Frustrating spins 1/2 on an elongated triangular bipyramid

All 8 sites have spin s = 1/2. H = Σ J Sᵢ·Sⱼ over 15 bonds:
J = 1 on 1–4, 1–7, 2–5, 2–7, 3–6, 3–7, 4–8, 5–8, 6–8
J = x on 1–2, 1–3, 2–3, 4–5, 4–6, 5–6
As x rises from 0, bound the first point x* at which the ground state's total spin changes.

Bounds are rounded outwards (lower ones down, upper ones up), and the intercepts and slopes of the states' lines are rounded up.

Write H = A + xB. For x ≤ 0, Lieb–Mattis applies to the sublattices {1,2,3,8} and {4,5,6,7}, of spins 4×1/2 = 2 and 4×1/2 = 2, so S = 0. Let E be the lowest energy with S = 0, and F that of the other 4 sectors. Certified diagonalization (<0.1 s) gives, at x = 0:
S | multiplets | energy ≥ | slope ⟨B⟩ ≤
0 | 14 | −3.909 | 1.052
1 | 28 | −3.280 | 1.207
2 | 20 | −2.165 | 1.470
3 | 7 | −0.117 | 1.501
The one sector left out has energy ≥ 2.249.

Split B into solvable pieces, with S(…) summing spins:
  0.5 S(1,2,3)² ≥ 0.5×(1/2)×(3/2) = 0.375; likewise S(4,5,6)²
Subtract the squares' s(s+1) terms, 3×0.75 = 2.25. So B ≥ 2×0.375 − 2.25 = −1.5. By Weyl, F ≥ −3.28 − 1.5x while E's state at x = 0 gives E ≤ −3.908 + 1.052x, so x* ≥ 0.628/2.552 ≥ 0.246.

E and F are concave, so they lie above their chords and below their states' lines ⟨A⟩ + x⟨B⟩. The spin holds while one of E's lines is under F's chords, and has changed once one of F's lines is under E's chords.
x = 2: E ≥ −5.023 with line −2.243 − 1.389x, and F ≥ −4.559 (S = 1) with line −1.736 − 1.41x.
  −3.908 + 1.052x minus F's chord is −0.628 at 0 and 2.755 at 2, so x* ≥ 2×0.628/3.383 ≥ 0.37.
x = 1: E ≥ −3.787 with line −2.877 − 0.909x, and F ≥ −3.247 (S = 1) with line −2.144 − 1.102x.
  [0, 1] is safe: at worst, where two of E's lines meet at 1.031/1.961, −3.354 < −3.263.
  [1, 2] is safe: at worst, where two of E's lines meet at 0.634/0.48, −4.077 < −3.668.

So S = 0 for every x up to 2, and x* is larger, if it exists. Classical spins start to cant near 0.333. Further diagonalization finds a ground state with S = 0 at x = 3, 5 and 10.